Gap of a valence-bond solid of spins 3/2 and 1

An infinite chain repeats the sites A, B, C, D, E, F, of spins 3/2, 1, 1, 1, 1, 3/2. H = Σhᵢ has P(5/2) on AB, P(2) on BC, P(2) on CD, P(2) on DE, P(5/2) on EF and P(2) + 2P(3) on FA, where P(J) projects two neighbours on total spin J. Bound the bulk gap Δ.

All bounds are rounded outwards (lower ones down, upper ones up). The percentage width comes from the printed bounds, as does the percentage after “at least”, which is rounded down.

The ground state Ω has n = 1, 1, 1, 1, 1, 2 spin-½ singlets on AB, BC, CD, DE, EF, FA, which caps J at 3/2, 1, 1, 1, 3/2, 1, and is unique by the AKLT argument. With x = Sᵢ·Sᵢ₊₁:
AB, EF: J = 1/2, 3/2, 5/2 has x = −5/2, −1, 3/2, so h = (2x + 5)(x + 1)/20
BC, CD, DE: J = 0, 1, 2 has x = −2, −1, 1, so h = (x + 2)(x + 1)/6
FA: J = 0, 1, 2, 3 has x = −15/4, −11/4, −3/4, 9/4, so h = −(4x + 15)(4x + 11)(4x − 17)/1920

Upper bounds. The single mode ΣuᵢSᵢᶻΩ is orthogonal to Ω. Sᵢᶻ raises a bond's total spin J by at most 1, so the bond costs K|uᵢ − uᵢ₊₁|², with K the product of the top J's probability, the mean squared matrix element and the first penalty. Correlations are ⟨SᵢᶻSⱼᶻ⟩ = (Sᵢ+1)(Sⱼ+1)/3 times −n/(n+2) for each bond between.
bond | J: probability | squared element | K | −n/(n+2)
AB | 1/2: 4/9, 3/2: 5/9 | 3/2 → 5/2: 3/10 | 1/6 | −1/3
BC | 0: 1/3, 1: 2/3 | 1 → 2: 5/18 | 5/27 | −1/3
CD | 0: 1/3, 1: 2/3 | 1 → 2: 5/18 | 5/27 | −1/3
DE | 0: 1/3, 1: 2/3 | 1 → 2: 5/18 | 5/27 | −1/3
EF | 1/2: 4/9, 3/2: 5/9 | 3/2 → 5/2: 3/10 | 1/6 | −1/3
FA | 0: 3/8, 1: 5/8 | 1 → 2: 2/3 | 5/12 | −1/2
For uᵢ = (−1)ⁱ a cell has energy 47/9 and squared norm 4633/291, so Δ ≤ 0.329. Optimizing a plane wave that alters Ω's matrix-product tensors on 1, 2, 3, 4 sites (15, 48, 140, 416 parameters, 1 s) gives Δ ≤ 0.323, 0.2984, 0.29759, 0.29753 at a phase per cell of 0. On 3 sites, waves with Sᶻ = 0, 1, 2 give 0.29759, 0.29759, 0.729.

On three sites the penalized spins of the two bonds overlap by 6j symbols. The lowest sectors of h₁ + h₂ with several states in which both bonds can be penalized:
sites | total spin | bond spins | overlaps | least nonzero level
ABC | 3/2 | 5/2 × 2 | [[√5/10]] | 20E² − 40E + 19 = 0, E = (10 − √5)/10
ABC | 5/2 | 5/2 × 2 | [[√30/10]] | 10E² − 20E + 7 = 0, E = (10 − √30)/10
BCD | 1 | 2 × 2 | [[1/6]] | 5/6
BCD | 2 | 2 × 2 | [[1/2]] | 1/2
EFA | 1 | 5/2 × 2 | [[√5/10]] | 20E² − 40E + 19 = 0, E = (10 − √5)/10
EFA | 2 | 5/2 × 2,3 | [[√35/10,√2/10]] | 100E³ − 400E² + 461E − 126 = 0, E = 0.3958
EFA | 3 | 5/2 × 2,3 | [[2√5/5,√5/5]] | 5E² − 20E + 19 = 0, E = (10 − √5)/5
DEF has the same least levels as ABC.
CDE has the same least levels as BCD.
FAB has the same least levels as EFA.
Over all sectors, listed or not, the nonzero levels are at least 0.4522 on ABC and DEF; 1/2 on BCD and CDE; 0.3957 on EFA and FAB. As H² ≥ Σ(hᵢ + hᵢ₊₁)² − Σhᵢ², and h² is at most its largest weight times h, H² ≥ γH holds with γ, set by FA, equal to 0.3957 + 0.3957 − 2, which is not positive.

Lower bounds. Let εₘ be the least nonzero level of m consecutive terms with open ends. Terms more than 1 apart commute, so their products are ≥ 0, and ‖h‖ ≤ 2. Squaring the block and adding its translates, as Knabe did, then gives Δ ≥ (mεₘ − 2)/(m − 1), which no length below makes positive. Gosset and Mozgunov's weights j(m + 1 − j) on the terms give (28/27)(ε₆ − 3/14) at m = 6. More flexibly, a semidefinite program makes Σᵢⱼhᵢhⱼ/(m − |i − j|) − γΣhᵢ/m + Y⊗1 − 1⊗Y ≥ 0 on the block, where Y acts on the excited states of m − 1 terms, within each total spin. Over all translates Y cancels and only distant products are missing, so H² ≥ γH and Δ ≥ γ.
m | largest matrix | εₘ ≥ | its total spin and sites | Gosset–Mozgunov | unknowns in Y | γ | seconds
2 | 3 | 0.3957 | 2, EFA | none | 7 | fails (≈ −0.12) | 0.05
3 | 8 | 0.3398 | 2, EFAB | none | 56 | 0.238 | 0.2
4 | 21 | 0.3259 | 2, DEFAB | none | 428 | 0.2945 | 0.5
5 | 56 | 0.3234 | 2, DEFABC | 0.0412 | 3338 | 0.29701 | 9.8
6 | 181 | 0.3180 | 2, CDEFABC | 0.107 | – | not run | 0.5

What mattered at m = 4. Each version of that inequality is limited by a worst block state (uncertified), whose products at distance 0, 1, … add up to about the best γ, in units of its energy. With Y = 0 it has 16, 34, 34, 16% of its energy on successive terms (averaged over degenerate states), whereas Y forces equal shares, on average over where the block starts.
version | % of its energy in the leading parts of h | products by distance | γ
Y = 0 | FA(2): 40, AB(5/2): 25, EF(5/2): 25, BC(2): 5, the rest: 5 | 1.004, −0.953, 0.085, 0.001 | 0.136
no products beyond distance 1 | FA(2): 28, AB(5/2): 21, EF(5/2): 21, BC(2): 11, the rest: 19 | 1.005, −0.895 | 0.110
full | FA(2): 27, AB(5/2): 21, EF(5/2): 21, BC(2): 11, the rest: 20 | 1.002, −0.783, 0.074, 0.001 | 0.2945

So 0.29701 ≤ Δ ≤ 0.29753, a width of 0.17% of the upper bound. The bound from the best explicit u above is too high by at least 10%.